Bounds from concavity in the site-dependent Hubbard model on a chain with triangles and four sites per cell at n = 1/2

Spin-½ electrons move on an infinite one-dimensional lattice with sites A, B, C and D in each cell. Each cell's bonds, with the far end's cell offset in brackets, are of four types:
  α: A–C, A–C(1)
  β: B–C
  γ: B–D
  δ: C–C(1)
Coordination numbers are 2 for A and B, 5 for C, and 1 for D.

  H = −Σ_bonds t T_ij + Σ_sites U d_i,

with T_ij = Σ_σ (c†_iσ c_jσ + h.c.), n_i = n_i↑ + n_i↓ and d_i = n_i↑ n_i↓. Here t = 1; U = 0 on A; U = 2 on B, C and D. There are n = 1/2 electrons per site, or 2 per cell, and e is the ground-state energy per site. Let x = 2 be the value of U where it is not zero. What do energy bounds at other values of x prove about w = ⟨∂H/∂x⟩ per site, in any ground state at x = 2?

Bounds on e and w are rounded outwards (lower ones down, upper ones up). Gaps come from the printed numbers.

Here w = 0.25⟨d_i on B⟩ + 0.25⟨d_i on C⟩ + 0.25⟨d_i on D⟩, averaged over equivalent terms. The ground state at x = 2 is a trial state at any other x, so e(x) ≤ e(2) + (x − 2)w. A lower bound at a larger x therefore limits w from below, and one at a smaller x from above.

Lower bounds come from Anderson's argument. In a symmetry-averaged state equivalent terms have equal means, so one cell of H − μ Σ n_i has the same mean as any cluster operator h with the same total coefficient for each type of term. That mean is at least the lowest level of h over all particle numbers, or the sum of these if several clusters share h. The coefficients are optimized on the sites A0 B0 C0 C1 (I) and A0 B0 C0 D0 (II), and then on A0 C0 A1 B1 C1 D1 C2, there with T_ij and S_i·S_j allowed on further pairs (S_i the spin at i), in 0.8 s a point. Sites are named by position, so B1 is site B of cell 1. Upper bounds are from matrix-product states of bond dimension up to 56. The gap between the two is given relative to the energy that the upper bound gains over uncorrelated sites, filled at random so as to minimize just the on-site terms. These have energy 0.

At x = 2, with sites numbered from 1 as listed, the coefficients on four sites, at μ = −0.91, round to
  h on I = −1.47 T_13 − 0.47 T_14 − 0.98 T_23 − T_34 + 2.46 d_2 + 1.49 d_3 + 0.56 d_4 + 0.85 n_1 − 0.11 n_2 + 0.94 n_3 − 0.1 n_4.
  h on II = −0.06 T_13 − 0.02 T_23 − T_24 − 0.46 d_2 − 0.05 d_3 + 2 d_4 + 0.06 n_1 + 1.02 n_2 + 0.07 n_3 + 0.91 n_4.
With 0, 1, 2, … electrons the lowest levels are about 0.00, −1.65, −3.073, −3.074, −2.32, −1.21, 0.39, 3.75, 7.67 on I; 0.000, −0.039, −0.040, −0.043, 0.05, 0.16, 0.28, 2.33, 5.61 on II. The proved minima give e ≥ [−3.0740 − 0.0428 − 0.91 × 2]/4 ≥ −1.235. A separate certificate, not shown, has less rounded coefficients, and its own minima over all particle numbers give −1.234.

At x = 4, the coefficients on four sites, at μ = −0.83, round to
  h on I = −1.57 T_13 − 0.38 T_14 − 0.91 T_23 − T_34 + 3.67 d_2 + 2.93 d_3 + 1.02 d_4 + 0.8 n_1 − 0.17 n_2 + 0.91 n_3 − 0.14 n_4.
  h on II = −0.05 T_13 − 0.09 T_23 − T_24 + 0.33 d_2 + 0.05 d_3 + 4 d_4 + 0.03 n_1 + n_2 + 0.06 n_3 + 0.83 n_4.
The levels are about 0.00, −1.68, −2.968, −2.967, −2.18, −1.01, 1.24, 5.31, 10.42 on I; 0.00, −0.113, −0.134, −0.117, −0.04, 0.12, 0.64, 3.12, 8.22 on II. The proved minima give e ≥ [−2.9682 − 0.1342 − 0.83 × 2]/4 ≥ −1.191.

The table's other lower bounds, including all those on 7 sites, come from separate certificates that are not shown. Unless stated otherwise, what follows uses the better lower bound in each row.
x | lower bound, 4 sites | lower bound, 7 sites | upper bound | gap
0 | −1.302 | −1.069 | – | –
0.5 | −1.280 | −1.044 | – | –
1 | −1.262 | −1.023 | −0.991 | 3.2%
1.5 | −1.247 | −1.006 | – | –
2 | −1.234 | −0.991 | −0.953 | 4.0%
3 | −1.211 | −0.968 | – | –
4 | −1.191 | −0.951 | −0.906 | 5.0%
6 | −1.160 | −0.926 | – | –
8 | −1.136 | −0.908 | – | –

The chords from x = 2 are:
  to 0: w ≤ (−0.953 + 1.069)/2 ≤ 0.058
  to 0.5: w ≤ (−0.953 + 1.044)/1.5 ≤ 0.061
  to 1: w ≤ (−0.953 + 1.023) ≤ 0.070
  to 1.5: w ≤ (−0.953 + 1.006)/0.5 ≤ 0.106
  to 3: w ≥ (−0.968 + 0.953) ≥ −0.015
  to 4: w ≥ (−0.951 + 0.953)/2 ≥ 0.001
  to 6: w ≥ (−0.926 + 0.953)/4 ≥ 0.006
  to 8: w ≥ (−0.908 + 0.953)/6 ≥ 0.007
So 0.007 ≤ w ≤ 0.058, from x = 8 and 0. The trial state has 0.032 (uncertified). With four sites the range is −0.031 to 0.175. The short chord to 3 is not the best, and over so small a step the gap 0.038 amounts to 0.038 in w.

At x = 1 the best chords go to 4 and 0: w ≥ (−0.951 + 0.991)/3 ≥ 0.013 and w ≤ (−0.991 + 1.069) ≤ 0.078, against 0.045 in the trial state.
At x = 4 the best chords go to 8 and 1: w ≥ (−0.908 + 0.906)/4 ≥ −0.001 and w ≤ (−0.906 + 1.023)/3 ≤ 0.039, against 0.018 in the trial state.
These two ranges overlap, so they do not prove that w changes at all. Concavity also fills in the table: e(2.5) is at least the average of −0.991 and −0.968, so at least −0.980, and at most −0.953 + 0.5 × (0.058) ≤ −0.924.